At which order in the interaction does each density-matrix bound fail? Phosphorus trifluoride (PF₃), (6e, 6o)

The model geometry is C3v, with these bond lengths in Å: each P–F 1.60. Angle: F1–P–F2 97°. H is the Coulomb Hamiltonian of 6 electrons in the 6 active orbitals of a ¹A′ CASSCF/def2-SVP solution, with 18 inner orbitals (12 a′, 6 a″) kept full. The orbitals listed are the canonical Hartree–Fock orbitals of this H. This finite model is defined by its integrals in double precision, and its lower bounds say nothing about the continuum.

Orbitals (Cs labels; main atomic weights; outer means beyond the valence shells):
1 (a′): σ(P–F); F 2p 67%, P 3p 24%
2 (a′): σ(P–F1); F1 2p 52%, F2/F3 2p 27%
3 (a″): σ(P–F2, P–F3); F2/F3 2p 78%, P 3p 13%
4 (a′): σ*(P–F); P 3p 37%, F 2p 21%, P 3s 19%, non-valence 16%
5 (a′), 6 (a″): partly outer

The determinant Φ with occupations |222000⟩ lies at −638.7819 hartree. E is H's lowest singlet eigenvalue, in millihartree (mEh) from there, and −E will be called the correlation energy. Now let F be Φ's Fock operator and H(λ) = F + λ(H − F), with integrals again in double precision. E(λ) is its lowest singlet eigenvalue minus ⟨Φ|H(λ)|Φ⟩. How do the lower bounds on E(λ)/λ² depend on λ?

Energy bounds are rounded outwards (lower ones down, upper ones up). The gaps and percentages that follow come from the printed numbers, and are rounded up where marked ≤.

⟨H⟩ is linear in the one- and two-electron density matrices (the moments), so its minimum under conditions that every state obeys is a lower bound, here certified in interval arithmetic. The minimizing moments are called the optimum. With annihilators a, occupations n = a†a and their total N, ⟨B†B⟩ ≥ 0 for any linear combination B of monomials aa (D), a†a† (Q) or a†a (G). For aaa (T1) or a†aa (T2), the three-electron terms cancel in ⟨B†B + BB†⟩ ≥ 0. The moments are spin-invariant, and obey the sum rules ⟨X(N − 6)⟩ = ⟨XS_z⟩ = 0 for X = 1 or a†a.

The orbital energies are −936, −899, −899, 594, 889, 889 mEh. As λ → 0, E/λ² tends to the MP2 energy. In it, moving electrons i,j → a,b gives −c(x² + y² − xy)/Δ, with the repulsion integrals x = (i,a|j,b) and y = (i,b|j,a), the rise Δ in orbital energies, and c = 1, 2 or 4 orderings of the indices. The largest terms are:
1,3 → 4,6: (1,4|3,6) = 75 and (1,6|3,4) = 69, so −4×(75² + 69² − 75×69)/3318 = −6.3
1,2 → 4,5: (1,4|2,5) = 75 and (1,5|2,4) = 69, so −4×(75² + 69² − 75×69)/3318 = −6.3
2,2 → 5,5: (2,5|2,5) = 109, so −109²/3576 = −3.3
3,3 → 6,6: (3,6|3,6) = 109, so −109²/3576 = −3.3
2,3 → 4,6: (2,4|3,6) = −51 and (2,6|3,4) = −51, so −4×(51² + 51² − 51×51)/3281 = −3.2
1,1 → 4,4: (1,4|1,4) = 87, so −87²/3060 = −2.5
2,2 → 4,4: (2,4|2,4) = 85, so −85²/2986 = −2.4
From unrounded integrals, all terms add up to −40.99 (uncertified).

Bounds on E/λ², from above by the numerically exact full-CI state Ψ, with each gap as a share of that correlation energy. Pauli caps each spin orbital at one electron, and – was not solved.
λ | weight of Φ | upper | D+Pauli | DQ | DG | DQG | DQG+T1 | DQG+T1+T2
1/32 | 0.99999 | −41.3798 | −52312 (126319%) | −89.5 (116%) | −41.5538 (0.42%) | −41.5394 (0.39%) | −41.3943 (0.035%) | –
1/16 | 0.99995 | −41.7777 | −26270 (62780%) | −89.5 (114%) | −41.9542 (0.42%) | −41.9386 (0.39%) | −41.7921 (0.034%) | –
1/8 | 0.9998 | −42.5964 | −13252 (31011%) | −89.7 (111%) | −42.7782 (0.43%) | −42.7597 (0.38%) | −42.6106 (0.033%) | −42.5965 (≤ 0.00024%)
1/4 | 0.9991 | −44.3306 | −6746 (15117%) | −90.0 (103%) | −44.5242 (0.44%) | −44.4992 (0.38%) | −44.3445 (0.031%) | −44.3307 (≤ 0.00023%)
1/2 | 0.9958 | −48.2411 | −3502 (7159%) | −90.7 (88%) | −48.463 (0.46%) | −48.4226 (0.38%) | −48.2557 (0.030%) | −48.2412 (≤ 0.00021%)
1 | 0.975 | −58.4004 | −1900 (3153%) | −92.3 (58%) | −58.703 (0.52%) | −58.638 (0.41%) | −58.4317 (0.054%) | −58.4007 (0.00051%)
2 | 0.770 | −95.8300 | −1144 (1094%) | −242.3 (153%) | −97.141 (1.4%) | −96.606 (0.81%) | −96.079 (0.26%) | −95.8364 (0.0067%)
−1/2 | 0.9977 | −35.5944 | −3676 (10227%) | −99.3 (179%) | −35.7751 (0.51%) | −35.7390 (0.41%) | −35.6128 (0.052%) | −35.5946 (≤ 0.00057%)
−1 | 0.993 | −31.4405 | −2008 (6287%) | −126.9 (304%) | −31.644 (0.65%) | −31.5845 (0.46%) | −31.4626 (0.070%) | −31.4407 (≤ 0.00064%)
seconds at λ = 1 | – | – | 0.02 | 0.04 | 0.07 | 0.08 | 0.2 | 0.7

If a gap in E goes as λᵖ, then doubling λ multiplies the gap in E/λ² by 2ᵖ⁻².
conditions | λ | p
D+Pauli | 1/32 to 1/16 | 2 + log₂(26228.2223/52270.6202) = 1.0
DQ | 1/32 to 1/16 | 2 + log₂(47.7223/48.1202) = 2.0
DG | 1/32 to 1/16 | 2 + log₂(0.1765/0.1740) = 2.0
DQG | 1/32 to 1/16 | 2 + log₂(0.1609/0.1596) = 2.0
DQG+T1 | 1/32 to 1/16 | 2 + log₂(0.0144/0.0145) = 2.0
To judge by these couplings: D+Pauli fails already at first order; DQ, DG, DQG and DQG+T1 get the second-order (MP2) term wrong; DQG+T1+T2 is too tight to measure.

An eigenvalue is the least value of a condition's mean square over B with coefficients of norm 1. These are uncertified, like the moments below (– if above −10⁻⁵).
λ | 1/8 | 1/4 | 1/2 | 1 | 2 | −1/2 | −1
G at the DQ optimum | −0.0026 | −0.010 | −0.042 | −0.16 | −2.0 | −0.019 | −0.094
T1 at the DQG optimum | – | −0.00001 | −0.00006 | −0.00031 | −0.0068 | −0.00007 | −0.00037
T2 at the DQG optimum | – | −0.00003 | −0.00012 | −0.00059 | −0.011 | −0.00021 | −0.0015

At λ = 1/4, the DQ optimum violates G, for example on orbitals 4 [σ*(P–F)] and 5 [partly outer]. Take B₁ = a†₅↑a₄↓ and B₂ = a†₄↑a₅↓.
rounded mean of | Ψ | DQ
B₁†B₁ = n₄↓(1−n₅↑) = n₄↓ − n₄↓n₅↑ | 0.0003 | −0.0001
B₂†B₂ = (1−n₄↑)n₅↓ = n₅↓ − n₄↑n₅↓ | 0.0001 | −0.0001
B₁†B₂ = a†₄↓a₅↑a†₄↑a₅↓ = −a†₄↑a†₄↓a₅↓a₅↑ | −0.0001 | −0.0004
The last column's −0.0001 for B₁ is already impossible, and the cross term makes it worse. For B = B₁ + B₂, ⟨B†B⟩ = −0.0001 − 0.0001 − 2×0.0004 = −0.0010, against 0.0002 in Ψ.

At λ = 1/4, the DQG optimum violates T1, for example on orbitals 2 [σ(P–F1)], 3 [σ(P–F2, P–F3)], 4 [σ*(P–F)] and 5, 6 [partly outer]. Take B₁ = a₆↑a₅↑a₃↓ and B₂ = a₅↑a₄↑a₂↓ (braces are anticommutators).
rounded mean of | Ψ | DQG
{B₁†, B₁} = n₃↓n₅↑n₆↑ + (1−n₃↓)(1−n₅↑)(1−n₆↑) = 1 − n₃↓ − n₅↑ − n₆↑ + n₃↓n₅↑ + n₃↓n₆↑ + n₅↑n₆↑ | 0.000132 | 0.000122
{B₂†, B₂} = n₂↓n₄↑n₅↑ + (1−n₂↓)(1−n₄↑)(1−n₅↑) | 0.000044 | 0.000031
{B₁†, B₂} = −[n₅↑ + (1−n₅↑)]a†₃↓a†₆↑a₄↑a₂↓ = −a†₃↓a†₆↑a₄↑a₂↓ | −0.000075 | −0.000066
In the last column the cross term's size exceeds the Cauchy–Schwarz limit √(0.000122×0.000031) = 0.000061. For B = B₁ + 2B₂, ⟨B†B + BB†⟩ = 0.000122 + 4×0.000031 − 4×0.000066 = −0.000018, against 0.000008 in Ψ.

At λ = 2, the DQ optimum violates G, for example on orbitals 2 [σ(P–F1)], 3 [σ(P–F2, P–F3)] and 5, 6 [partly outer]. Take B₁ = a†₃↑a₆↑ and B₂ = a†₂↑a₅↑.
rounded mean of | Ψ | DQ
B₁†B₁ = (1−n₃↑)n₆↑ = n₆↑ − n₃↑n₆↑ | 0.041 | −0.008
B₂†B₂ = (1−n₂↑)n₅↑ = n₅↑ − n₂↑n₅↑ | 0.041 | −0.008
B₁†B₂ = a†₆↑a₃↑a†₂↑a₅↑ = −a†₂↑a†₆↑a₅↑a₃↑ | 0.014 | −0.331
The last column's −0.008 for B₁ is already impossible, and the cross term makes it worse. For B = B₁ + B₂, ⟨B†B⟩ = −0.008 − 0.008 − 2×0.331 = −0.678, against 0.110 in Ψ.

At λ = 2, the DQG optimum violates T1, for example on orbitals 1 [σ(P–F)], 2 [σ(P–F1)], 4 [σ*(P–F)] and 5 [partly outer]. Take B₁ = a₄↑a₂↑a₁↑ and B₂ = a₅↑a₂↑a₁↑.
rounded mean of | Ψ | DQG
{B₁†, B₁} = n₁↑n₂↑n₄↑ + (1−n₁↑)(1−n₂↑)(1−n₄↑) = 1 − n₁↑ − n₂↑ − n₄↑ + n₁↑n₂↑ + n₁↑n₄↑ + n₂↑n₄↑ | 0.0327 | 0.0360
{B₂†, B₂} = n₁↑n₂↑n₅↑ + (1−n₁↑)(1−n₂↑)(1−n₅↑) | 0.0108 | 0.0082
{B₁†, B₂} = [n₁↑n₂↑ − (1−n₁↑)(1−n₂↑)]a†₄↑a₅↑ = −(1 − n₁↑ − n₂↑)a†₄↑a₅↑ | −0.0185 | −0.0191
In the last column the cross term's size exceeds the Cauchy–Schwarz limit √(0.0360×0.0082) = 0.0172. For B = B₁ + 2B₂, ⟨B†B + BB†⟩ = 0.0360 + 4×0.0082 − 4×0.0191 = −0.0076, against 0.0019 in Ψ.

At λ = −1, the DG optimum violates Q, for example on orbitals 1 [σ(P–F)], 2 [σ(P–F1)], 3 [σ(P–F2, P–F3)], 4 [σ*(P–F)] and 5, 6 [partly outer]. Take B₁ = a†₁↑a†₁↓, B₂ = a†₁↑a†₄↓, B₃ = a†₂↑a†₅↓ and B₄ = a†₃↑a†₆↓.
rounded mean of | Ψ | DG
B₁†B₁ = (1−n₁↑)(1−n₁↓) = 1 − n₁↑ − n₁↓ + n₁↑n₁↓ | 0.00083 | 0.00154
B₂†B₂ = (1−n₁↑)(1−n₄↓) = 1 − n₁↑ − n₄↓ + n₁↑n₄↓ | 0.00124 | 0.00109
B₃†B₃ = (1−n₂↑)(1−n₅↓) = 1 − n₂↑ − n₅↓ + n₂↑n₅↓ | 0.00141 | 0.00100
B₄†B₄ = (1−n₃↑)(1−n₆↓) = 1 − n₃↑ − n₆↓ + n₃↑n₆↓ | 0.00141 | 0.00100
B₁†B₂ = −(1 − n₁↑)a†₄↓a₁↓ | 0.00005 | −0.00013
B₁†B₃ = a₁↓a₁↑a†₂↑a†₅↓ = a†₂↑a†₅↓a₁↓a₁↑ | 0.00001 | −0.00073
B₁†B₄ = a₁↓a₁↑a†₃↑a†₆↓ = a†₃↑a†₆↓a₁↓a₁↑ | 0.00001 | −0.00073
B₂†B₃ = a₄↓a₁↑a†₂↑a†₅↓ = a†₂↑a†₅↓a₄↓a₁↑ | −0.00080 | −0.00072
B₂†B₄ = a₄↓a₁↑a†₃↑a†₆↓ = a†₃↑a†₆↓a₄↓a₁↑ | −0.00080 | −0.00072
B₃†B₄ = a₅↓a₂↑a†₃↑a†₆↓ = a†₃↑a†₆↓a₅↓a₂↑ | −0.00035 | −0.00002
For B = B₁ + B₂ + B₃ + B₄, the last column gives ⟨B†B⟩ = 0.00154 + 0.00109 + 0.00100 + 0.00100 − 2×0.00013 − 2×0.00073 − 2×0.00073 − 2×0.00072 − 2×0.00072 − 2×0.00002 = −0.00147, against 0.00113 in Ψ.

The DQ gap is 112 times the DG gap with repulsion (λ = 1), and 469 times it with attraction (λ = −1).